Temple and Schur bounds for Fe₅ as a sulfide-bridged cubane with a dangling site

All 5 sites are Fe²⁺ (s = 2). H = Σ J Sᵢ·Sⱼ over 7 bonds (model values, cm⁻¹):
J = 55 on 2–3
J = 50 on 1–2, 1–4, 2–4, 3–4, 4–5
J = 40 on 1–3
Bound E(S), the lowest energy of total spin S, and find the ground state's spin.

Bounds are rounded outwards (lower ones down, upper ones up), and the squared elements w and the terms of Schur's sum are rounded up. Errors and differences come from the printed numbers.

With S(…) summing spins, H is H₀ = 40 S₁·S₃ + 50 S(1,3)·S₂ + 50 S(1,2,3,5)·S₄ plus V = 5 S₂·S₃. If S(1,3), S(1,2,3) and S(1,2,3,5) have spins a, b and c, H₀ has Kambe's levels ε = −5 a(a+1) + 25 b(b+1) − 25 c(c+1) + 25 S(S+1) − 540. Also 5 S₂·S₃ ≥ −5×2×(2 + 1) = −30.

By Weyl, a sector's nth level is at least its nth ε − 30; ρ is this bound for n = 2. Its first Kambe state has ⟨H⟩ = η ≥ E, where each bond of V adds J × projection factors × the dot product of the groups it joins. V's squared elements w to other states follow from 6j symbols, and only nonzero ones are listed. Temple gives E ≥ η − Σw/(ρ − η) if η < ρ. The Schur complement gives E ≥ L if L < ρ and Σ w/(ε − 30 − L) ≤ η − L.

S = 2, 65 multiplets: (a, b, c) = (4, 2, 4) at ε = −840, (3, 2, 4) at −800, (2, 2, 4) at −770, (1, 2, 4) at −750, …
  η = −840 + 5×(1/2)×(−10) = −865, and ρ = −830.
  To (3, 2, 4) at −800: w = 5²×9/7 < 32.15
  Temple: E ≥ −865 − 32.15/35 ≥ −865.919.
  Schur: L = −865.896 works, as 32.15/35.896 ≤ 0.8957 ≤ 0.896.

S = 1, 45 multiplets: (a, b, c) = (3, 1, 3) at ε = −800, (2, 1, 3) at −770, (1, 1, 3) at −750, (4, 2, 3) at −740, …
  η = −800 + 5×(1/2)×(−8) = −820, and ρ = −800.
  To (2, 1, 3) at −770: w = 5²×8/5 = 40
  Temple: E ≥ −820 − 40/20 ≥ −822.000.
  Schur: L = −821.833 works, as 40/21.833 ≤ 1.8321 ≤ 1.833.

S = 3, 70 multiplets: (a, b, c) = (4, 3, 5) at ε = −790, (3, 3, 5) at −750, (2, 3, 5) at −720, (1, 3, 5) at −700, …
  η = −790 + 5×(1/2)×(−7) = −807.5, and ρ = −780.
  To (3, 3, 5) at −750: w = 5²×75/28 < 66.965
  Temple: E ≥ −807.5 − 66.965/27.5 ≥ −809.936.
  Schur: L = −809.751 works, as 66.965/29.751 ≤ 2.25085 ≤ 2.251.

Diagonalization certifies −865.64987 ≤ E(2) ≤ −865.64986. Errors from that upper end, relative to η − E ≈ −865 + 865.64986 = 0.64986, with Schur and Ritz keeping the lowest Kambe states exactly:
  Weyl: ≥ −870 (669%)
  Temple: ≥ −865.919 (41%)
  1 state: ≥ −865.896 (38%), ≤ −865 (100%)
  2 states: ≥ −865.6548 (0.76%), ≤ −865.634 (2.4%)
  3 states: ≥ −865.64996 (0.015%), ≤ −865.64957 (0.045%)
Second-order perturbation theory, −865 − 32.15/40 ≈ −865.804, is too low by 24% of η − E.

For other spins Weyl gives E(0) ≥ −750 from (2, 0, 2), E(4) ≥ −720 from (4, 4, 6), E(5) ≥ −570 from (4, 5, 7), and no less for the rest. So S = 2 is lowest, by between −821.833 + 865.64986 = 43.81686 and −820 + 865.64987 = 45.64987 cm⁻¹.